Boundary terms in a cluster bound for the Kondo lattice model on a two-dimensional net with hexagons and two sites per cell at n = 1

Spin-½ electrons move on an infinite two-dimensional lattice with sites A and B in each cell. Each site i also has a localized spin ½, labelled i′. Each cell's bonds, with the far end's cell offset in brackets, are of two types:
  α: A–B, B–A(1,0)
  β: A–A(1,1)
Coordination numbers are 4 for A, and 2 for B.

  H = −Σ_bonds t T_ij + Σ_sites J_K S_i·S_i′,

with T_ij = Σ_σ (c†_iσ c_jσ + h.c.) and S_i the spin at i. Here t = 1 and J_K = 1.5. There is n = 1 electron per site, and e is the ground-state energy per site.

Take the cluster A00 B00 A10 A11, with sites numbered 1 to 4 in that order. Sites are named by position, so B10 is site B of cell (1,0). Which equalities between the means of equivalent operators raise its lower bound on e most, starting from equal weights?

Bounds are rounded outwards (lower ones down, upper ones up). Gaps and percentages come from the printed numbers.

Averaging a ground state over the lattice's symmetries keeps its energy and gives equivalent terms equal means. So if a cluster operator h has the same total coefficient, for each type of term, as one cell of H, then 2e = ⟨h⟩, which is at least the lowest level λ of h over all sectors of particle number and Sᶻ. Particle–hole symmetry makes a chemical potential unnecessary. A cluster's means refer to the lowest state of h, or to a mixture if there are several. The cluster has the bonds α 12 23, β 14. Equal weights give
  h = −(T_12 + T_14 + T_23) + 0.5(S_1·S_1′ + S_3·S_3′ + S_4·S_4′) + 1.5 S_2·S_2′,
and e ≥ −2.3928. The largest sector has 346 states. Some of the means that should agree are (uncertified)
  S_1·S_1′ −0.118, S_3·S_3′ −0.344, S_4·S_4′ −0.153;
  T_12 0.817, T_23 1.475.

Upper bounds come from trial states. Uncorrelated sites, filled at random so as to minimize just the on-site terms, have energy −1.125. A Fermi sea among frozen local spins (hardly any net spin) gives e ≤ −1.5716. Separate strips holding 5/6 of the bonds, in matrix-product states of bond dimension 120, give e ≤ −1.6849. A gap is the distance from a lower bound to −1.6849, relative to the energy −1.125 + 1.6849 = 0.5599 gained over the uncorrelated sites.

If operators F and G are equivalent in the lattice, a multiple of F − G may be added to h, and the best one forces ⟨F⟩ = ⟨G⟩. We write q_i = n_i − 1 and Y_ij = Σ_σ (c†_iσ c_jσ + h.c.)(n_i,−σ − n_j,−σ)². For the five types of operator whose means disagree most, among simple ones on up to three orbitals, imposing just the most violated relation gives
  Y_23 − Y_12, with mean 0.852: e ≥ −2.3259;
  T_23 − T_12, with mean 0.658: e ≥ −2.3452;
  S_1′·S_2′ − S_2′·S_3′, with mean 0.438: e ≥ −2.3829;
  q_1² T_23 − q_3² T_12, with mean 0.407: e ≥ −2.3384;
  S_1·S_1′ − S_3·S_3′, with mean 0.226: e ≥ −2.3642.
Each step below makes such trials and keeps the best, reoptimizing all coefficients. An arrow is a translation, and ~ another symmetry.
step | F | G | their sites | ⟨F⟩, ⟨G⟩ before | both after | lower bound | its rise as a share of the starting gap
1 | Y_23 | Y_12 | B00 A10 ~ A00 B00 | 1.350, 0.498 | 0.864 | −2.3259 | 9.5%
2 | S_1·S_1′ | S_3·S_3′ | A00 → A10 | −0.116, −0.500 | −0.170 | −2.2594 | 9.4%
3 | S_1·S_3′ | S_1′·S_3 | A00 A10 ~ A00 A10 | −0.041, −0.168 | −0.062 | −2.2548 | 0.6%
4 | S_1·S_1′ | S_4·S_4′ | A00 → A11 | −0.183, −0.252 | −0.183 | −2.2510 | 0.5%
5 | T_23 | T_12 | B00 A10 ~ A00 B00 | 1.247, 1.198 | 1.252 | −2.2490 | 0.3%
6 | q_3² S_2′·S_3′ | q_1² S_1′·S_2′ | A10 B00 ~ A00 B00 | −0.149, −0.211 | −0.181 | −2.2484 | 0.1%
7 | S_2′·S_3 | S_1·S_2′ | B00 A10 ~ A00 B00 | 0.102, 0.085 | 0.090 | −2.2476 | 0.1%
8 | S_1′·S_2 | S_2·S_3′ | A00 B00 ~ B00 A10 | 0.091, 0.084 | 0.088 | −2.2474 | 0.03%
9 | S_1′·S_4 | S_1·S_4′ | A00 A11 ~ A00 A11 | 0.099, 0.090 | 0.091 | −2.2470 | 0.1%
10 | S_3·S_4′ | S_3′·S_4 | A10 A11 ~ A10 A11 | 0.085, 0.076 | 0.081 | −2.2468 | 0.03%

Steps 1, 3, 6, 7, 8, 9 and 10 bring in operators that h did not contain. Rounded to three decimals, the final certificate adds to h
  0.067(Y_23 − Y_12) + 0.601(S_1·S_1′ − S_3·S_3′) − 0.038(S_1·S_3′ − S_1′·S_3) + 0.145(S_1·S_1′ − S_4·S_4′) + 0.384(T_23 − T_12) + 0.004(q_3² S_2′·S_3′ − q_1² S_1′·S_2′) + 0.257(S_2′·S_3 − S_1·S_2′) + 0.237(S_1′·S_2 − S_2·S_3′) + 0.247(S_1′·S_4 − S_1·S_4′) + 0.081(S_3·S_4′ − S_3′·S_4).
With 0, 1, 2, … electrons the lowest levels are about −0.003, −2.51, −4.02, −4.494, −4.494, −4.494, −4.02, −2.51, −0.003. The proved minimum gives e ≥ −4.4940/2 = −2.2470. A separate certificate, not shown, has less rounded coefficients, and its own minimum over all particle numbers gives −2.2468.

Optimizing the weights of H's terms imposes 3 relations and gives −2.2643. Whole families (on any orbitals, primed or not), with P_ij = c†_i↑ c†_i↓ c_j↓ c_j↑ + h.c., X_ij = Σ_σ (c†_iσ c_jσ + h.c.)(n_i,−σ − ½) and S_ij = ½ c†_i σ c_j + h.c. (σ being the Pauli matrices), add to that:
family | more relations | lower bound | share of that gap closed
+ S_i·S_j | 7 | −2.2469 | 3.0%
+ q_k² S_i·S_j | 20 | −2.2472 | 3.0%
+ Y_ij | 1 | −2.2551 | 1.6%
+ q_i² | 2 | −2.2578 | 1.1%
+ q_k² T_ij | 1 | −2.2601 | 0.7%
+ q_i² q_j² | 1 | −2.2637 | 0.1%
+ the families on up to two orbitals together | 14 | −2.2468 | 3.0%
+ the families on up to three orbitals together | 36 | −2.2465 | 3.1%
The single families' largest mismatches at the optimized weights are S_2′·S_3′ −0.215 against S_1′·S_2′ −0.447; q_3² S_2′·S_3′ −0.093 against q_1² S_1′·S_2′ −0.217; Y_23 0.989 against Y_12 0.901; q_1² 0.456 against q_3² 0.343; q_1² T_23 0.554 against q_3² T_12 0.427; q_1² q_2² 0.238 against q_2² q_3² 0.225.
The families q_i q_j, P_ij, S_k·S_ij and X_ij, with four relations in all, gain next to nothing alone and have no row. The last row took 1 s from a warm start, and the ten chosen relations reach 99.8% of its gain over their starting point.

The gap 0.5616 of the best bound splits among the terms of H by the difference of their uncertified means:
term | coefficient per site | mean in the bound | in the best trial state | part of the gap
S_i·S_i′ on A | 0.75 | −0.1796 | −0.3757 | −0.1471
S_i·S_i′ on B | 0.75 | −0.2392 | −0.4805 | −0.1810
T_ij on α bonds | −1 | 1.2517 | 0.8436 | 0.4081
T_ij on β bonds | −0.5 | 1.3613 | 0.3984 | 0.4815
These approximate parts add up to 0.5615.

Result: −2.2465 ≤ e ≤ −1.6849, a gap of 100%. The lower bound comes from adding the families on up to three orbitals together, by a separate certificate that is not shown. The best mean-field energy found, −1.5716, is too high by 0.1133 to 0.6749.